Bottom of the lowest band, from local energies, in a rhombohedral lattice with space group R3̄

A particle in the infinite continuum has H = −∇² + V, where

V = −0.2 C₁ + 0.1 C₂
C₁ = cos(x + z) + cos(y − z) + cos(x − y − z)
C₂ = cos(2x − y + 3z) + cos(x − 2y − 3z) + cos(x + y − 3z)

The coordinates are the phases bᵢ·r of the conventional cell's reciprocal basis, so ∇² = ∂x² + ∂x∂y + ∂y² + 0.25∂z², with energies in units of ħ²b₁²/2m. Reciprocal vectors G = (h, j, l) have integer entries with j + l − h divisible by 3, and |G|² = h² + hj + j² + 0.25l². Bound the least energy E₀, which is measured from V's mean.

Bounds are rounded outwards (lower ones down, upper ones up). Percentages come from the printed numbers.

Term by term V ≥ −(0.2×3 + 0.1×3) = −0.9, and subdividing the cell proves V ≥ v = −0.646. To improve on E₀ ≥ −0.646, write H = (∇ + ∇S)†·(∇ + ∇S) + ε, with S real and periodic. Here ε = V + ∇²S − |∇S|² is the local energy of exp(−S). The first term is nonnegative and annihilates exp(−S), so min ε ≤ E₀ ≤ max ε (Barta).

Build S from C₁ and C₂. Each symmetrized wave C below has −∇²C = tC, so its coefficient in ∇Cᵢ·∇Cⱼ is that in CᵢCⱼ times (tᵢ + tⱼ − t)/2.

wave | t | size at most
C₁ | 1.25 | 3
C₂ | 5.25 | 3
C₃ = cos(x − 2z) + cos(y + 2z) + cos(x − y + 2z) | 2 | 3
C₄ = cos(2x − y) + cos(x − 2y) + cos(x + y) | 3 | 3
C₅ = cos(2x + 2z) + cos(2y − 2z) + cos(2x − 2y − 2z) | 5 | 3
C₆ = cos(x + 4z) + cos(y − 4z) + cos(x − y − 4z) | 5 | 3
C₇ = cos(3x − 2y + 2z) + cos(2x + y − 2z) + cos(x − 3y − 2z) | 8 | 3
C₈ = cos(2x − 4z) + cos(2y + 4z) + cos(2x − 2y + 4z) | 8 | 3
C₉ = cos 3x + cos 3y + cos(3x − 3y) | 9 | 3
C₁₀ = cos(3x − y + 4z) + cos(2x − 3y − 4z) + cos(x + 2y − 4z) | 11 | 3
C₁₁ = cos(2x − y − 6z) + cos(x − 2y + 6z) + cos(x + y + 6z) | 12 | 3
C₁₂ = cos(4x − 2y + 6z) + cos(2x − 4y − 6z) + cos(2x + 2y − 6z) | 21 | 3

C₁² = 3/2 + C₃ + C₄ + (1/2) C₅, so |∇C₁|² = 15/8 + (1/4) C₃ − (1/4) C₄ − (5/8) C₅
C₁C₂ = (1/2) C₃ + (1/2) C₅ + (1/2) C₆ + (1/2) C₇ + (1/2) C₈ + (1/2) C₁₀, so ∇C₁·∇C₂ = (9/8) C₃ + (3/8) C₅ + (3/8) C₆ − (3/8) C₇ − (3/8) C₈ − (9/8) C₁₀
C₂² = 3/2 + C₉ + C₁₁ + (1/2) C₁₂, so |∇C₂|² = 63/8 + (3/4) C₉ − (3/4) C₁₁ − (21/8) C₁₂

For S = s₁C₁ + s₂C₂, ε has mean −1.875 s₁² − 7.875 s₂², and its terms include C₁ times −0.2 − 1.25 s₁ and C₂ times 0.1 − 5.25 s₂.

The coefficients −0.16 and 2/105 would make ∇²S cancel V. Tuned for a term-by-term estimate, S = −0.16 C₁ + 0.019 C₂ gives
ε = −0.050842875 + 0.00025 C₂ + 0.00044 C₃ + 0.0064 C₄ + 0.01828 C₅ + 0.00228 C₆ − 0.00228 C₇ − 0.00228 C₈ − 0.00027075 C₉ − 0.00684 C₁₀ + 0.00027075 C₁₁ + 0.000947625 C₁₂.
The waves add up to at most 0.12162 in size, so E₀ ≥ −0.1725.

Tuned for the true minimum, S = −0.14 C₁ + 0.018 C₂ gives
ε = −0.0393015 − 0.025 C₁ + 0.0055 C₂ + 0.00077 C₃ + 0.0049 C₄ + 0.01414 C₅ + 0.00189 C₆ − 0.00189 C₇ − 0.00189 C₈ − 0.000243 C₉ − 0.00567 C₁₀ + 0.000243 C₁₁ + 0.0008505 C₁₂.
At (0, π, π/2), ε ≈ −0.0917, and subdivision proves −0.1024 ≤ ε ≤ 0.065 everywhere.

Since min ε is concave in S, it can be maximized numerically, and then proved by subdivision. The listed waves join S in order of their terms' sizes in the last ε above. The shortfall is measured from the upper end of −0.0498888 ≤ E₀ ≤ −0.0498887, which Ritz's method and a Schur complement give in 483 fully symmetric functions (the ground state is positive, so it has that symmetry).

waves in S | rounded coefficients of C₁, C₂ | E₀ ≥ | relative shortfall | time
C₁ and C₂ | −0.14, 0.018 | −0.1022 | 105% | 0.2 s
+ C₅, C₁₀ | −0.15, 0.019 | −0.0666 | 33% | 0.6 s
+ C₄, C₆, C₇ | −0.16, 0.019 | −0.0596 | 19% | 1.1 s
+ C₃, C₈, C₉, C₁₁, C₁₂ | −0.16, 0.019 | −0.0544 | 9.0% | 5.3 s
+ 12 more from the previous row's ε | −0.16, 0.019 | −0.05059 | 1.4% | 1.1 s
+ 24 more from the previous row's ε | −0.16, 0.019 | −0.049974 | 0.17% | 2.0 s

The dual of the first row minimizes the energy over densities subject only to the uncertainty relation ⟨−∇²⟩ ≥ (25/64) ⟨C₁⟩²/⟨15/8 + (1/4) C₃ − (1/4) C₄ − (5/8) C₅⟩ and those for other mixtures of C₁ and C₂. These means are uncertified:

mean of | relaxed density | ground state
C₁ | 0.86 | 0.46
C₂ | −0.11 | −0.05
−∇² | 0.080 | 0.048

Second-order perturbation theory gives −0.2²×(3/2)/1.25 − 0.1²×(3/2)/5.25 ≈ −0.05086, which is provably too low, by about 1.9% of |E₀|.